Spectral gap of a quantum graph with twelve vertices and 16 wires

The wires are AB, AD, AJ, BC, CF, CK, DG, EF, EI, GI of length 1; BD, BE, BH, FL, GH, HI of length 2. The Hamiltonian is −d²/dx², with ψ continuous and outgoing slopes that add up to zero at each vertex, so λ₁ = 0. Bound the gap λ₂. How far does it fall when a wire is cut at its midpoint?

Bounds are rounded outwards (lower ones down, upper ones up). Percentages and ratios come from the printed bounds.

Cutting AJ, CK or FL disconnects the graph, so rearrangement compares it only with an interval of the same length 22 (Nicaise): λ₂ ≥ π²/484 ≥ 0.0203.

From above, take ψ linear on each wire, with A = −3, B = −1, C = 4, D = −3, E = 2, F = 6, G = −4, H = −4, I = −2, J = −3, K = 5, L = 12.

wire | ℓ | ∫ψ′² | ∫ψ | ∫ψ²
AB | 1 | 4 | −2 | 13/3
AD | 1 | 0 | −3 | 9
AJ | 1 | 0 | −3 | 9
BC | 1 | 25 | 3/2 | 13/3
BD | 2 | 2 | −4 | 26/3
BE | 2 | 9/2 | 1 | 2
BH | 2 | 9/2 | −5 | 14
CF | 1 | 4 | 5 | 76/3
CK | 1 | 1 | 9/2 | 61/3
DG | 1 | 1 | −7/2 | 37/3
EF | 1 | 16 | 4 | 52/3
EI | 1 | 16 | 0 | 4/3
FL | 2 | 18 | 18 | 168
GH | 2 | 0 | −8 | 32
GI | 1 | 4 | −3 | 28/3
HI | 2 | 2 | −6 | 56/3
all | 22 | 102 | −7/2 | 356

With its mean removed, λ₂ ≤ 102/(356 − (−7/2)²/22) = 8976/31279 ≤ 0.2870.

On all such functions, ∫ψ′² − 0.27∫ψ² has the diagonal (2.73, 2.78, 2.73, 2.14, 2.14, 2.14, 2.14, 0.96, 2.14, 0.91, 0.91, 0.32) and the off-diagonals −1.045 for ℓ = 1 and −0.59 for ℓ = 2. Of its pivots 2.73, 2.38, 2.27, 1.24, 1.89, 0.852, 1.11, −0.334, 14.6, 0.496, 0.408, 0.028, one is negative, so these functions' gap exceeds 0.27. The rest of a general ψ vanishes at the vertices, adds its energy without a cross term, and costs at least π²/4. By Cauchy–Schwarz, 1/λ₂ ≤ 1/0.27 + 4/π², so λ₂ ≥ 0.2433. Dividing the wires into equal elements, the same two arguments give:

length | nodes | lower | upper | width/upper | time
1 | 18 | 0.2616 | 0.2688 | 2.7% | 1 ms
1/2 | 40 | 0.2626 | 0.2645 | 0.72% | 2 ms
1/4 | 84 | 0.26288 | 0.26333 | 0.17% | 5 ms
1/8 | 172 | 0.26294 | 0.26306 | 0.046% | 20 ms

On a wire of length ℓ, a solution of energy k² is fixed by its end values, which allows an exact count. The number of levels below k² is Σ⌊kℓ/π⌋ plus the number of negative Gaussian pivots of the vertex matrix with diagonal Σ cot kℓ and off-diagonals −1/sin kℓ.

Here every kℓ is below π, so only the pivots count.

k | pivots, A to L | count
0.5128 | 5.33, 4.59, 4.42, 2.38, 3.65, 1.60, 2.06, −1.05, 20.3, 0.944, 0.783, 2.0×10⁻⁵ | 1
0.51281 | 5.33, 4.59, 4.42, 2.38, 3.65, 1.60, 2.06, −1.05, 20.3, 0.944, 0.783, −3.5×10⁻⁵ | 2

The count alone gives 0.262963 ≤ λ₂ ≤ 0.262975, and its lower bound is 13 times the first one.

A cut only removes a constraint, so it cannot raise λ₂. The same count is repeated for each wire that lies on a loop.

cut | trial ψ at its vertices | new λ₂ ≥ | new λ₂ ≤ | change of midpoint
BC | −1, 4 | 0.12311 | 0.12312 | −53%
EF | 2, 6 | 0.13304 | 0.13305 | −49%
EI | 2, −2 | 0.14588 | 0.14589 | −45%
BE | −1, 2 | 0.23613 | 0.23614 | −10%
BH | −1, −4 | 0.19807 | 0.19808 | −25%
AB | −3, −1 | 0.20396 | 0.20397 | −22%
BD | −1, −3 | 0.24395 | 0.24396 | −7.2%
CF | 4, 6 | 0.16817 | 0.16818 | −36%
GI | −4, −2 | 0.22834 | 0.22835 | −13%
HI | −4, −2 | 0.24606 | 0.24607 | −6.4%
DG | −3, −4 | 0.20252 | 0.20253 | −23%
AD | −3, −3 | 0.25545 | 0.25546 | −2.9%
GH | −4, −4 | 0.26245 | 0.26246 | −0.20%

Among these, the largest fall is 53%, for BC.